A two-dimensional electron and a repulsive charge in a magnetic field and a parabolic dot: moment bounds

In effective atomic units H = ½(p + A)² + (9/32)r² + 1/r in the continuum plane, with A_φ = r and no spin. Enclose E, the lowest level that goes as e^(imφ) with m = −3.

Bounds are rounded outwards (lower ones down, upper ones up). Gaps and percentages come from the printed numbers.

The radial potential is 4.5/r² + 1/r − 3 + 0.78125r². Without the charge, the lowest radial function is g = r³ exp(−0.625r²), at 2. Write E = 2 − b. Then b < 0, and g as a trial gives b ≥ −0.620 > −1.25.

The true radial function ψ is positive, so μⱼ = ∫rʲgψ dr are moments of a positive measure. Testing the equation against rʲg gives (b + 1.25j)μⱼ₊₁ = −μⱼ + ½j(j + 6)μⱼ₋₁. From μ₀ = 1,
  μ₁ = −1/b
  μ₂ = (−μ₁ + (7/2)μ₀)/(b + 1.25) = (4 + 14b)/[b(5 + 4b)]
  μ₃ = (−μ₂ + 8μ₁)/(b + 2.5) = (−88 − 92b)/[b(5 + 4b)(5 + 2b)]
  μ₄ = (−μ₃ + (27/2)μ₂)/(b + 3.75) = (1432 + 4580b + 1512b²)/[b(5 + 4b)(5 + 2b)(15 + 4b)]
  μ₅ = (−μ₄ + 20μ₃)/(b + 5) = (−27832 − 39220b − 8872b²)/[b(5 + 4b)(5 + 2b)(15 + 4b)(5 + b)]
  μ₆ = (−μ₅ + (55/2)μ₄)/(b + 6.25) = (898928 + 2833400b + 1370888b² + 166320b³)/[b(5 + 4b)(5 + 2b)(15 + 4b)(5 + b)(25 + 4b)]

So every Hankel determinant of the moments is positive. Each is cleared of positive factors here, and solved within the interval left so far.
  μ₀μ₂ − μ₁²: −5 + 14b² > 0, so b ≤ −0.59761.
  μ₁μ₃ − μ₂²: 90 + 55b − 209b² − 98b³ > 0, so b ≥ −0.61461.
  3×3, from μ₀ to μ₄: −15250 + 14625b + 132700b² + 29300b³ − 224880b⁴ − 168304b⁵ − 31360b⁶ > 0, so b ≤ −0.60834.
  3×3, from μ₁ to μ₅: 3329000 + 9658750b + 3889825b² − 16759625b³ − 28778360b⁴ − 18108676b⁵ − 4871112b⁶ − 467264b⁷ > 0, so b ≥ −0.60870.

To illustrate, take b a little off the final result. At b = −0.62, μ₁ to μ₃ are 1.61290, 2.99539 and 5.27012, and the matrix from μ₁ has pivots 1.61 and −0.29. At b = −0.6, μ₁ to μ₄ are 1.66667, 2.82051, 5.53306 and 10.3314, and the matrix from μ₀ has pivots 1.00, 0.0427 and −14. So both are excluded.

Exact root isolation continues this, with abs(b) taken at the last upper bound:
last moment | degree in b | b ≥ | b ≤ | gap/abs(b) | seconds
μ₂ | 2 | −0.620 | −0.597 | 0.038 | <0.001
μ₃ | 3 | −0.615 | −0.597 | 0.030 | 0.001
μ₄ | 6 | −0.6147 | −0.6083 | 0.011 | 0.002
μ₅ | 7 | −0.60870 | −0.60834 | 5.9e-4 | 0.003
μ₆ | 12 | −0.60870 | −0.60854 | 2.6e-4 | 0.006
μ₇ | 14 | −0.608560 | −0.608548 | 2.0e-5 | 0.01
μ₈ | 20 | −0.6085594 | −0.6085548 | 7.6e-6 | 0.01
μ₉ | 22 | −0.60855526 | −0.60855480 | 7.6e-7 | 0.02
So 2.60855480 ≤ E ≤ 2.60855526. First-order theory gives b ≈ −√1.25·Γ(7/2)/Γ(4) ≈ −0.6193, which overstates the repulsion by 1.8%.